A band-filling lower bound for the infinite-U Hubbard model on the body-centred cubic lattice at n = 2/3

Spin-½ electrons move on an infinite three-dimensional lattice, and the operators c are projected so that no site is doubly occupied. The bond vectors, in the lattice basis, are (1,0,0), (0,1,0), (0,0,1), (1,1,1). Each site has eight bonds.

  H = −Σ_bonds t T_ij,

with T_ij = Σ_σ (c†_iσ c_jσ + h.c.) and n_i = n_i↑ + n_i↓. Here t = 1. There are n = 2/3 electrons per site, and e is the ground-state energy per site. How well does Pauli's principle for the projected operators bound e?

Bounds are rounded outwards (lower ones down, upper ones up), and a tiny safety margin can shift even round values. Gaps and percentages come from the printed numbers.

All sites are equivalent, so a ground state averaged over lattice symmetries and spin rotations has ⟨n_iσ⟩ = 1/3. The projected operators obey {c_iσ, c†_jσ} = δ_ij (1 − n_i,−σ), so a level ε of the hopping matrix holds at most 2/3 of an electron of each spin. For any μ,
  e ≥ (2/3)μ + 2 avg f(ε), with f = min(0, τ) and τ = (2/3)(ε − μ),
where avg is the mean over the levels.

The band is ε = −2 cos k₁ − 2 cos k₂ − 2 cos k₃ − 2 cos(k₁ + k₂ + k₃). Let w sum the products of t over the walks of j steps from the origin to each site. By j:
    1: 1 on (−1,−1,−1), (−1,0,0), (0,−1,0), (0,0,−1), (0,0,1), (0,1,0), (1,0,0), (1,1,1). Σw² = 8.
    2: 8 on (0,0,0); 4 on 6 sites; 2 on 12 sites; 1 on 8 sites. Σw² = 216.
    3: 27 on 8 sites; 9 on 24 sites; 3 on 24 sites; 1 on 8 sites. Σw² = 8000.
    4: 216 on (0,0,0); 144 on 6 sites; 96 on 12 sites; 64 on 8 sites; 36 on 6 sites; 24 on 24 sites; 16 on 24 sites; 6 on 12 sites; 4 on 24 sites; 1 on 8 sites. Σw² = 343000.
    5: 1000 on 8 sites; 500 on 24 sites; 250 on 24 sites; 125 on 8 sites; 100 on 24 sites; 50 on 48 sites; 25 on 24 sites; 10 on 24 sites; 5 on 24 sites; 1 on 8 sites. Σw² = 16003008.
    6: 8000 on (0,0,0); 6000 on 6 sites; 4500 on 12 sites; 3375 on 8 sites; 2400 on 6 sites; 1800 on 24 sites; 1350 on 24 sites; 720 on 12 sites; 540 on 24 sites; 400 on 6 sites; 300 on 24 sites; 225 on 24 sites; 216 on 8 sites; 120 on 24 sites; 90 on 48 sites; 36 on 24 sites; 20 on 12 sites; 15 on 24 sites; 6 on 24 sites; 1 on 8 sites. Σw² = 788889024.
The moment M_j = avg ε^j is (−1)^j w at the start, and M_2j = Σw². So M_2 = 8, M_4 = 216, M_6 = 8000 and M_8 = 343000, and odd ones vanish.

A site's |t| add up to 8, so x = ε/8 lies in [−1, 1], and any polynomial p(x) ≤ f there gives a bound. It suffices that p ≤ 0 and p ≤ τ, which exact root isolation confirms. The mean of x^j is M_j/8^j, shown rounded where it is long.
  μ = 0: τ = (2/3)ε, p = −3.774x² + 2.667x − 0.472, and 0 + 2(−0.472 − 3.774 × 0.125) gives e ≥ −1.8875.
  μ = 0: τ = (2/3)ε, p = 2.804x⁴ − 5.107x² + 2.667x − 0.365, and 0 + 2(−0.365 − 5.107 × 0.125 + 2.804 × 27/512) gives e ≥ −1.7111.
  μ = 0: τ = (2/3)ε, p = −8.264x⁶ + 12.035x⁴ − 7.25x² + 2.667x − 0.264, and 0 + 2(−0.264 − 7.25 × 0.125 + 12.035 × 27/512 − 8.264 × 0.030518) gives e ≥ −1.5756.
For the last, with each entry rounded from its exact value:
ε | τ | f | p
−8 | −5.333 | −5.333 | −6.410
−6 | −4.000 | −4.000 | −4.005
−4 | −2.667 | −2.667 | −2.787
−2 | −1.333 | −1.333 | −1.339
0 | 0 | 0 | −0.264
2 | 1.333 | 0 | −0.005
4 | 2.667 | 0 | −0.120
6 | 4.000 | 0 | −0.005
8 | 5.333 | 0 | −1.076

Upper bounds come from trial states. Uncorrelated sites, filled at random, have energy 0. A Fermi sea with one fixed spin direction on each site (a net spin of 0.33 per site) gives e ≤ −0.9830. Separate rods holding 7/12 of the bonds, in matrix-product states of bond dimension 50, give e ≤ −0.7915. A gap is the distance from a lower bound to −0.9830, relative to the energy 0.9830 gained over the uncorrelated sites.

Higher degrees use longer walks:
highest degree allowed | μ | lower bound | gap | seconds
2 | 0 | −1.8875 | 92% | 0.1
4 | 0 | −1.7111 | 74% | 0.1
6 | 0 | −1.5756 | 60% | 0.1
8 | 0 | −1.5286 | 56% | 0.2
12 | 0 | −1.4685 | 49% | 0.2
16 | 0 | −1.4396 | 46% | 0.3
24 | 0 | −1.4125 | 44% | 0.5

Without the projection, the degree-24 bound on the free band is −2.0002, a gap of 103%. The table's last row closes 58% of that.

Anderson's bound instead spreads one cell of H − μN over equivalent terms of an operator h on the sites 000 001 011 101 111 112, numbered from 1, and takes its lowest level over all particle numbers. Sites are named by position, so 100 is the site at (1,0,0). The best weights, at μ = 2.27, round to
  h = −4(T_12 + T_15 + T_23 + T_24 + T_26 + T_35 + T_45 + T_56)/8 − 0.66(n_1 + n_3 + n_4 + n_6)/4 − 1.61(n_2 + n_5)/2.
With 0, 1, 2, … electrons the lowest levels are about 0.00, −1.93, −3.234, −3.219, −3.235, −3.235, −2.27. The proved minimum gives e ≥ −3.2351 + 2.27 × 2/3 ≥ −1.7218. A separate certificate, not shown, has less rounded coefficients, and its own minimum over all particle numbers gives −1.7216.
Below, n varies, and new upper bounds are from mean-field states.
n | no projection | degree 24 | cluster | upper bound
1/8 | −0.7495 | −0.7393 | −1.0001 | −0.6151
1/4 | −1.2444 | −1.1860 | −1.7556 | −0.8949
1/2 | −1.8168 | −1.5002 | −2.0459 | −1.0312
2/3 | −2.0002 | −1.4125 | −1.7216 | −0.9830
3/4 | −2.0562 | −1.3008 | −1.5325 | −0.8949
7/8 | −2.1044 | −0.9705 | −1.0001 | −0.6151
The cluster never beats the degree-24 bound here.

Result: −1.4125 ≤ e ≤ −0.9830, a gap of 44%. The lower bound comes from band filling at degree 24, by a separate certificate that is not shown.